Rydberg blockade on a 14-site patch of the honeycomb lattice, at detuning Δ = 0.5

14 atoms sit on a triangular grid of spacing 1 (dots are empty):
 .   .   1   2   .   .
   3   4   .   5   6
 7   .   8   9   .  10
  11  12   .   .   .
 .   .  13  14   .   .
A radius of 1.9 blockades 36 pairs. No such pair may be doubly excited. In units of half the Rabi frequency, H = −Σ σˣᵢ − Δk on the allowed configurations, where k counts excited atoms and Δ = 0.5. Bound the lowest energy E₀.

Bounds, including those on Hψ/ψ, ⟨k⟩ and the cliques' levels, are rounded outwards (lower ones down, upper ones up). Widths come from the printed bounds.

Keeping the blockade only inside the cliques {1,3,4,8}, {2,5,6,9}, {7,11}, {10}, {12,13,14} enlarges the space, which can only lower the energy. Each clique is then a superatom whose drive grows as √size, with lowest level −(0.5 + √(0.25 + 4×4))/2 > −2.266, −(0.5 + √(0.25 + 4×3))/2 = −2, −(0.5 + √(0.25 + 4×2))/2 > −1.687 and −(0.5 + √(0.25 + 4×1))/2 > −1.281, so E₀ ≥ −2×2.266 − 2 − 1.687 − 1.281 = −9.5.

Off-diagonal elements are ≤ 0, so E₀ ≥ min Hψ/ψ for any ψ > 0 (Barta). The N(k) configurations with k excitations leave at most F(k) atoms free to be excited. Take ψ = 0.69ᵏ. Then Hψ/ψ (last column) is lowest for an excited set that leaves the most free:
k | N | such a set | its free atoms | F | −k/0.69 − 0.5k − 0.69F ≥
0 | 1 | {} | {1…14} | 14 | −9.66
1 | 14 | {10} | {1,2,3,4,7,8,9,11,12,13,14} | 11 | −9.54
2 | 55 | {2,10} | {3,7,8,11,12,13,14} | 7 | −8.73
3 | 71 | {2,10,14} | {3,7,8,11} | 4 | −8.61
4 | 26 | {1,7,9,10} | {13} | 1 | −8.49
5 | 2 | {1,7,9,10,13} | {} | 0 | −9.75
So this ψ gives E₀ ≥ −9.75. From above, ψ = 0.6ᵏ weights the rows by N×0.36ᵏ ≈ 1, 5.04, 7.13, 3.31, 0.437, 0.0121. The unrounded weights give ⟨k⟩ ≥ 1.833, so E₀ ≤ −(0.5 + 2/0.6)⟨k⟩ ≤ −7.02.

Now let ψ be any function of k. Barta gives E₀ ≥ −8.81 if every ratio r(k) = ψ(k+1)/ψ(k) has F(k)r(k) ≤ 8.81 − 0.5k − k/r(k−1). Rounding each down:
  r(0) = 8.81/14 → 0.629
  r(1) = (8.81 − 0.5 − 1/0.629)/11 → 0.61
  r(2) = (8.81 − 1 − 2/0.61)/7 → 0.647
  r(3) = (8.81 − 1.5 − 3/0.647)/4 → 0.668
  r(4) = (8.81 − 2 − 4/0.668)/1 → 0.821
and finally 8.81 − 2.5 − 5/0.821 ≈ 0.22 ≥ 0. This is a tridiagonal eigenproblem with squared off-diagonals (k+1)F(k) = 14, 22, 21, 16, 5. Rayleigh's upper bound replaces F(k) by its mean (k+1)N(k+1)/N(k), giving 14, 2²×55/14 ≈ 15.7, 3²×71/55 ≈ 11.6, 4²×26/71 ≈ 5.86, 5²×2/26 ≈ 1.92.

Or each excited atom brings its own factor:
atoms | neighbours | factor | true occupation ≈
10 | 10: {5,6} | 1 | 0.44
14 | 14: {9,12,13} | 0.82 | 0.30
6 | 6: {2,5,9,10} | 0.42 | 0.08
7 | 7: {3,4,11,12} | 0.9 | 0.31
13 | 13: {8,11,12,14} | 0.69 | 0.18
1 | 1: {2,3,4,5,8} | 0.69 | 0.20
2 | 2: {1,4,5,6,9} | 0.72 | 0.20
3 | 3: {1,4,7,8,11} | 0.44 | 0.08
11 | 11: {3,7,8,12,13} | 0.59 | 0.10
5 | 5: {1,2,6,8,9,10} | 0.42 | 0.03
4 | 4: {1,2,3,7,8,9,12} | 0.59 | 0.04
9 | 9: {2,4,5,6,8,12,14} | 0.69 | 0.11
12 | 12: {4,7,8,9,11,13,14} | 0.44 | 0.03
8 | 8: {1,3,4,5,9,11,12,13} | 0.57 | 0.10
Of the 169 configurations, none is worse than the first of these three:
  {4,6,11,14} excited, none free: −2 − 2/0.59 − 1/0.42 − 1/0.82 ≥ −8.991
  {4,5,11,14} excited, none free: −2 − 2/0.59 − 1/0.42 − 1/0.82 ≥ −8.991
  none excited, all free: −3×0.69 − 0.72 − 2×0.44 − 2×0.59 − 2×0.42 − 0.9 − 0.57 − 1 − 0.82 ≥ −8.980
So E₀ ≥ −8.991, against −9.75 with one factor.

Barta's and Rayleigh's bounds, each optimized separately, with parameters counted after symmetry and widths relative to the 4.8711 that driving provably gains below −2.5:
  ψ(k), from the two tridiagonal eigenvalues (5 parameters): [−8.8029, −7.0879], 35%
  a factor per excited atom (14 parameters): [−8.9727, −7.3029], 34%
  × a function of k (18 parameters): [−8.1461, −7.3248], 17%
  × a factor per free atom (31 parameters): [−7.5405, −7.3660], 3.6%
  × pair factors at distance 2 in the blockade graph (62 parameters, 0.1 s): [−7.4549, −7.3686], 1.8%
  eigenvector (all 169 configurations): [−7.3712, −7.3711]

Eigenvectors also give E₀ ≥ −6.8512 at Δ = 0.25 and −7.9573 at 0.75. By concavity in Δ, the ground state's ⟨k⟩ lies between 4(7.3711 − 6.8512) = 2.0796 and 4(7.9573 − 7.3711) = 2.3448.